Sharing out the kinetic energy in H₁₄¹³⁺ as a bicapped hexagonal antiprism

Nuclei 1–6 (charge 1) are at height z = 0.36, 0.6 from the z axis, at azimuths 0°, 60°, …, 300°; nuclei 7–12 (charge 1) are at height z = −0.36, 0.6 from the z axis, at azimuths 30°, 90°, …, 330°; nucleus 13 (charge 1) is at (0,0,1.08); nucleus 14 (charge 1) is at (0,0,−1.08). They are held fixed. An electron in ℝ³, at distances r₁, …, r₁₄ from them, has H = −½Δ − 1/r₁ − … − 1/r₁₄ in atomic units. How well do fragments of fewer than 14 nuclei bound its ground energy E from below?

Bounds are rounded outwards (lower ones down, upper ones up). Gaps, and the percentages of them closed, come from the printed bounds.

The point group D₆d makes the sites within {1–12} and {13,14} equivalent. The distances are
site | to 1–12 | to 13,14
1 | 0.6 (×2), 0.784 (×2), 1.04 (×2), 1.11 (×2), 1.2, 1.36 (×2) | 0.937, 1.56
13 | 0.937 (×6), 1.56 (×6) | 2.16

If H is an average of Hamiltonians with charges on fewer sites, E is at least the average of their ground energies, since H's ground state is a trial state for each of these fragments. If each fragment's weight is shared among its images under D₆d, it's enough to match the total charges 12 on {1–12} and 2 on {13,14}. Single atoms do best with charge 14 each and the weights 6/7 and 1/7, which gives E ≥ −98. For more sites, a search with linear programs picks weights, and charges in steps of 1. Beyond pairs it skips some sets of sites, favouring the most spread out. Pairs are certified in spheroidal coordinates, larger fragments by Birman–Schwinger.

With nearest-neighbour pairs:
−½Δ − 7/r₁ − 7/r₂ (sites 0.6 apart) ≥ −38.18, weight 5/7
−½Δ − 7/r₁ − 7/r₁₃ (sites 0.937 apart) ≥ −32.36, weight 2/7
The charges add up: (5/7)(14) + (2/7)(7) = 12 on {1–12}; (2/7)(7) = 2 on {13,14}. So E ≥ −(5/7)(38.18) − (2/7)(32.36) ≥ −36.52.

With all pairs:
−½Δ − 7/r₁ − 7/r₉ (sites 1.36 apart) ≥ −29.67, weight 6/7
−½Δ − 7/r₁₃ − 7/r₁₄ (sites 2.16 apart) ≥ −27.75, weight 1/7
The charges add up: (6/7)(14) = 12 on {1–12}; (1/7)(14) = 2 on {13,14}. So E ≥ −(6/7)(29.67) − (1/7)(27.75) ≥ −29.40.

With triples:
−½Δ − 5/r₁ − 5/r₄ − 5/r₁₄ (sites 1.2, 1.56, 1.56 apart) ≥ −20.33, weight 3/8
−½Δ − 7/r₁ − 7/r₉ (sites 1.36 apart) ≥ −29.67, weight 1/2
−½Δ − 5/r₁ − 5/r₉ − 1/r₁₃ (sites 1.36, 0.937, 1.56 apart) ≥ −17.43, weight 1/8
The charges add up: (3/8)(10) + (1/2)(14) + (1/8)(10) = 12 on {1–12}; (3/8)(5) + (1/8)(1) = 2 on {13,14}. So E ≥ −(3/8)(20.33) − (1/2)(29.67) − (1/8)(17.43) ≥ −24.64.

With quadruples:
−½Δ − 4/r₁ − 4/r₃ − 4/r₅ − 2/r₁₄ (sites 1.04, 1.04, 1.56, 1.04, 1.56, 1.56 apart) ≥ −18.48, weight 1
Its images average to H, so E ≥ −18.48.

All 14 nuclei together, with 17 Sturmian shells each, give −15.3420 ≤ E ≤ −15.3401 in 4.5 s. Gaps are measured from −15.3401.
fragments | site sets tried | lower | gap/(−E) | previous gap closed | added time
atoms | 2 | −98 | 539% | – | –
nearest-neighbour pairs | 2 | −36.52 | 138% | 74% | 0.1 s
all pairs | 9 | −29.40 | 92% | 34% | 0.4 s
triples | 4 | −24.64 | 61% | 34% | 9.1 s
quadruples | 4 | −18.48 | 20% | 66% | 17 s

By weight, the chosen pairs are 1.47 apart, against 1.08 over all 91 pairs. Searching again without one pair and its equivalents takes −29.40 to −30.03 for {1,9} and −29.49 for {13,14}. The pair bound lets each fragment choose its own state, with these uncertified moments:
state | ⟨−½Δ⟩ | ⟨1/r⟩ at 1–12 | ⟨1/r⟩ at 13,14
{1,9}, charges 7, 7 | 24.3 | 3.85 | –
{13,14}, charges 7, 7 | 24.5 | – | 3.73
all 14 | 2.5 | 1.34 | 0.920
On average they pay 24.3 of kinetic energy for 53.7 of attraction, where the real state pays 2.5 for 17.8.

The nuclei repel by at least 92.38, so the −36.52 from nearest-neighbour pairs, unlike the atoms' bound, puts this geometry above −0.5, the energy of hydrogen and 13 distant bare nuclei.